Second-order bounds on the dipole moment μ_y of trichloroethylene

Trichloroethylene, C₂HCl₃, has the SMILES ClC=C(Cl)Cl, whose order numbers its heavy atoms. It is held planar, with these (y, z) in Å: Cl1 (0.27, 2.11), C2 (−0.45, 0.57), C3 (0.26, −0.56), Cl4 (1.97, −0.61), Cl5 (−0.53, −2.08), H on C2 (−1.53, 0.56). Ĥ is the Coulomb Hamiltonian of 26 electrons (38 more are frozen) in 15 orbitals: 17a′² 18a′² 19a′² 20a′² 21a′² 4a″² 22a′² 5a″² 23a′² 6a″² 24a′² 25a′² 7a″² of Hartree–Fock (RHF) in cc-pVDZ, and the lowest 2 of the 6 virtual combinations closest to the STO-3G space. Its rounded integrals define a finite-basis problem, not the continuum one. Energies are in Eh, with totals counted from E(RHF) = −1454.788 Eh. The Fock levels are 17a′ −1.125 (50% on Cl4), 18a′ −0.993 (29% on C2), 19a′ −0.777 (30% on C2), 20a′ −0.684 (31% on Cl5), 21a′ −0.649 (29% on Cl1), 4a″ −0.592 (30% on C3), 22a′ −0.568 (26% on Cl1), 5a″ −0.510 (65% on Cl1), 23a′ −0.501 (47% on Cl5), 6a″ −0.485 (58% on Cl4), 24a′ −0.480 (60% on Cl1), 25a′ −0.458 (41% on Cl4), 7a″ −0.364 (29% on C2), 8a″ 0.220 (47% on C2) and 26a′ 0.278. Percentages are uncertified weights of orbitals on atoms and, below, of vectors in excitations i → a of the RHF determinant (only the largest are listed).

ψ is the lowest of 2150 ¹A′ states (in Cs), and A is the dipole moment μ_y, Σqy over all charges q, about the centre of nuclear charge (in D). Operators are projected on these states. Enclose ⟨A⟩ in ψ with a width quadratic in the error of the trial states φ: Ritz vectors in the Hartree–Fock determinant's Krylov spaces. A sharp floor under the second level may be used. Bounds are rounded outwards. Widths are taken from the printed bounds; other table entries, intermediate steps and diagnostics use unrounded values.

As exceptions, shares of the width and ratios quoted in the text come from the printed numbers. The bound s on the sine of φ's angle to ψ is rounded up.

The one-electron matrix of A has the rounded eigenvalues −8.15, −7.43, −7.32, −1.42, −0.39, 0.68, 0.79, 1.05, 1.9, 2.77, 4.13, 4.3, 4.51, 6, 7.19, and the frozen electrons add −9.36. Filling the unrounded ones from either end with 13 pairs gives A₋ = −18.6 ≤ A ≤ A₊ = 39.1. The second ¹A′ level (90% 7a″ → 8a″), rounded down, is β = 0.361. A verified Cholesky factorization of Ĥ − β plus a rank-one term proves that only ψ lies below it (this step needs the whole matrix, and is not timed below). Let E and a be the means in φ, r = (Ĥ − E)φ, σ = ‖r‖ and f = (A − a)φ. By Temple and Eckart, the sine of φ's angle to ψ is at most s = σ/√(σ² + (β − E)²).

For x ⊥ φ, subtracting [Ĥ, |x⟩⟨φ| − |φ⟩⟨x|] from A leaves ⟨A⟩ unchanged since ψ is an eigenstate (the hypervirial theorem). In φ, the mean becomes a′ = a − 2⟨r, x⟩ and the spread ρ = ‖f − Kx‖, where K is Ĥ − E projected off φ. Splitting ψ along and across φ then puts ⟨A⟩ between a′ ∓ 2sρ + s²(A∓ − a′ ∓ 2σ‖x‖), and solving Kx ≈ f removes the term linear in s.

Krylov 6 has E = −0.0402 and σ = 0.005384, so s = 0.005384/√(0.005384² + 0.4012²) ≈ 0.0135. It has a = −1.1392, ‖f‖ = 3.783 and ⟨r, f⟩ = 0.00172. On f, K has mean 0.55438 and root mean square 0.57149, so the best multiple is x = (0.55438/0.57149²) f = 1.70 f, with ρ = 3.783×√(1 − (0.55438/0.57149)²) ≈ 0.92. With x minimizing ρ among m vectors f, Kf, …:
m | ms | ρ | ‖x‖ | a′ | 2sρ | lower | upper
0 | – | 3.78 | 0 | −1.1392 | 0.102 | −1.25 | −1.03
1 | 19 | 0.918 | 6.42 | −1.1450 | 0.0246 | −1.173 | −1.113
2 | 39 | 0.527 | 6.84 | −1.1449 | 0.0141 | −1.163 | −1.123
4 | 65 | 0.189 | 7.12 | −1.1456 | 0.00508 | −1.154 | −1.133
8 | 100 | 0.0190 | 7.20 | −1.1456 | 0.000510 | −1.150 | −1.137
16 | 160 | 0.000162 | 7.20 | −1.1455 | 4.34×10⁻⁶ | −1.149 | −1.138

At m = 8 the bounds are −1.1456 − 0.000510 − 0.000180×(17.45 + 0.078) and −1.1456 + 0.000510 + 0.000180×(40.25 + 0.078). The two terms in ρ are then 7.8% of the width, against 93% at m = 0. The last x is 30% 6a″ → 8a″, 29% 7a″ → 8a″ and 14% 22a′ → 26a′, and its largest contributions to a′ − a are −0.0065 (6a″ → 8a″), −0.0022 (5a″ → 8a″) and 0.0012 (7a″ → 8a″).

Diagonalization gives −1.14548, from which these errors are counted. Each row uses the first m within 15% of its best width, and the last column divides its width by 0.0501, the distance from RHF's −1.0954 to the uncertified true −1.1455 (A₋ or A₊ marks a bound no better than that):
φ | dimension | σ | s | error of a | of the last a′ | width at m = 0 | m used | lower | upper | relative width
RHF | 1 | 0.201 | 0.486 | 0.050 | 0.0069 | 23 | 2 | −7 | 10 | 340
Krylov 2 | 2 | 0.0904 | 0.224 | 0.045 | −0.0022 | 6.5 | 4 | −2.3 | 1.1 | 68
Krylov 4 | 4 | 0.0241 | 0.0601 | 0.015 | −0.00040 | 1.2 | 8 | −1.22 | −0.99 | 4.6
Krylov 6 | 6 | 0.00538 | 0.0135 | 0.0063 | −4.4×10⁻⁵ | 0.22 | 8 | −1.150 | −1.137 | 0.26
Krylov 8 | 8 | 0.00145 | 0.00362 | 0.0027 | −4.3×10⁻⁶ | 0.057 | 16 | −1.14572 | −1.14495 | 0.015

From Krylov 2 to Krylov 8, s falls 62-fold, the plain width 110-fold and the corrected one 4400-fold. The RHF value, −1.095356, is first excluded by Krylov 6, and Krylov 8 proves that correlation in this space lowers ⟨A⟩ by 0.04959 to 0.05037 D. ⟨A⟩ is negative, as Krylov 4 is the first to prove. Of the uncertified shift, −0.050, changes of occupation (chiefly 20a′ −0.005, 4a″ −0.020, 7a″ −0.053, 8a″ +0.076 and 26a′ +0.014) supply 0.109. The other −0.159 is off-diagonal, A_pq times the density matrix, with its largest terms from 4a″–7a″ (2×1.51×(−0.0317) ≈ −0.096) and 6a″–8a″ (2×1.51×(−0.0101) ≈ −0.031).

Changing C2–C3 from 1.33 Å (moving its two sides rigidly), with new orbitals, Krylov 8 gives:
C2–C3 | RHF | range | s | m | ρ | a′ | lower | upper
1.20 Å | −1.161 | [−19.8, 37.7] | 0.0019 | 16 | 8.0×10⁻⁵ | −1.15816 | −1.15822 | −1.15802
1.60 Å | −0.974 | [−22.9, 36.6] | 0.0092 | 16 | 0.00024 | −1.0395 | −1.0414 | −1.0362
1.80 Å | −0.857 | [−21.7, 38.5] | 0.026 | 8 | 0.050 | −1.039 | −1.056 | −1.011
2.10 Å | −0.291 | [−20.5, 41.1] | 0.12 | 8 | 0.11 | −1.02 | −1.29 | −0.46

So ⟨A⟩ rises at each step up to 1.60 Å.